Local energies of the pair of XX chains with Ising rungs

Each cell n ∈ ℤ has two spins ½, with Pauli matrices (Xₙ, Yₙ, Zₙ) and (X′ₙ, Y′ₙ, Z′ₙ), and

H = Σₙ [XₙXₙ₊₁ + YₙYₙ₊₁ + X′ₙX′ₙ₊₁ + Y′ₙY′ₙ₊₁ + 2 ZₙZ′ₙ].

Bound the ground-state energy per cell, e, by Barta's inequality with Jastrow functions.

Bounds are rounded outwards (lower ones down, upper ones and ⟨H⟩ up), but a fraction's decimal after ≈ is rounded to the nearest. Gaps come from the printed bounds.

Turning sites 1, 1′, 3, 3′, … by π about z leaves no positive off-diagonal element. The ground state is then nonnegative, so for any ψ > 0, e is an average of the local energy Hψ/ψ per cell over configurations, and at least its minimum. A pattern lists the sites in the order 1, 1′, 2, … and repeats.

For ψ = 1 the local energy is 2 on ↑↑, −2 on ↑↓, −6 on ↑↓↓↑, −2/3 on ↑↑↑↑↑↓, −10/3 on ↑↑↑↓↓↑ and −14/3 on ↑↓↑↓↓↑, and a search of all patterns finds nothing lower than −6.

For ψ = Πₙ u^((1/2) ZₙZ′ₙ), lowering Zₙ and raising Zₙ₊₁ multiplies ψ by u^(−Z′ₙ + Z′ₙ₊₁); lowering Z′ₙ and raising Z′ₙ₊₁, by u^(−Zₙ + Zₙ₊₁) (with the values before the move).

pattern | local energy | at u = 4/5
↑↑ | 2 | 2.0000
↑↓ | −2 | −2.0000
↑↑↓↓ | 2 − 4u⁻² | −4.2500
↑↓↓↑ | −2 − 4u² | −4.5600
↑↓↑↓↓↑ | −2 − (8/3)u² | −3.7067

Each piece of the local energy depends on at most four consecutive spins, so a configuration is a path through overlapping words, and the lowest is a cycle. The table shows a few, including the lowest from a search of them all, the pattern ↑↓↓↑, so e ≥ −4.56.

For ψ = Πₙ u^((1/2) ZₙZ′ₙ) v^((1/2) (ZₙZₙ₊₁ + Z′ₙZ′ₙ₊₁)), lowering Zₙ and raising Zₙ₊₁ multiplies ψ by u^(−Z′ₙ + Z′ₙ₊₁) v^(−Zₙ₋₁ + Zₙ₊₂); lowering Z′ₙ and raising Z′ₙ₊₁, by u^(−Zₙ + Zₙ₊₁) v^(−Z′ₙ₋₁ + Z′ₙ₊₂).

pattern | local energy | at u = 8/11, v = 11/13
↑↑ | 2 | 2.0000
↑↓ | −2 | −2.0000
↑↑↑↓ | −2v² | −1.4320
↑↑↓↓ | 2 − 4u⁻²v² | −3.4146
↑↓↓↑ | −2 − 4u²v² | −3.5148
↑↑↑↑↓↓↓↓ | 2 − 2u⁻²v⁻² | −3.2813
↑↓↑↓↓↑↓↑ | −2 − 2u²v⁻² | −3.4775

With words of seven spins, the search finds no cycle below the pattern ↑↓↓↑, so e ≥ −594/169 ≈ −3.5148.

A matrix-product state of bond dimension 32 gives e ≤ −3.146. Each row below optimizes one factor for every product of z components of its type and of even degree. Distances count places in the order above. The factors printed above were simplified, so a row of the same type can do better. A gap is the distance to −3.146 as a fraction of |e| ≈ 3.146.

products | factors | e ≥ | gap | some lowest patterns | ⟨H⟩ in ψ | time
pairs, distance ≤ 1 | 2 | −4.473 | 42% | ↑↑↓↓, ↑↓↓↑ | −2.182 | 0.01 s
pairs, distance ≤ 2 | 4 | −3.465 | 10% | ↑↑↓↓, ↑↓↓↑, ↑↑↑↑↓↓↓↓ | −2.695 | 0.04 s
pairs, distance ≤ 3 | 6 | −3.465 | 10% | ↑↑↓↓, ↑↓↓↑, ↑↑↑↑↓↓↓↓ | −2.690 | 0.01 s
pairs, distance ≤ 4 | 8 | −3.465 | 10% | ↑↑↓↓, ↑↓↓↑, ↑↓↓↑↓↑ | −2.627 | 0.03 s
pairs, distance ≤ 5 | 10 | −3.465 | 10% | ↑↑↓↓, ↑↓↓↑, ↑↑↑↑↓↓↓↓ | −2.630 | 0.09 s
pairs, distance ≤ 6 | 12 | −3.371 | 7.2% | ↑↑↓↓, ↑↓↓↑, ↑↑↑↑↓↓↓↓ | not computed | 0.5 s
degree ≤ 4, distance ≤ 3 | 8 | −3.391 | 7.8% | ↑↑↓↓, ↑↓↓↑, ↑↑↓↓↑↓ | −2.732 | 0.04 s
degree ≤ 4, distance ≤ 4 | 16 | −3.361 | 6.8% | ↑↑↓↓, ↑↓↓↑, ↑↑↑↑↓↓↓↓ | −2.890 | 0.1 s

So local energies and that state give −3.361 ≤ e ≤ −3.146. The lower bound comes from the optimized factors of the row “degree ≤ 4, distance ≤ 4”, by a separate certificate that is not printed. For comparison, locally translation-invariant density matrices on eight spins give e ≥ −3.361 (0.6 s).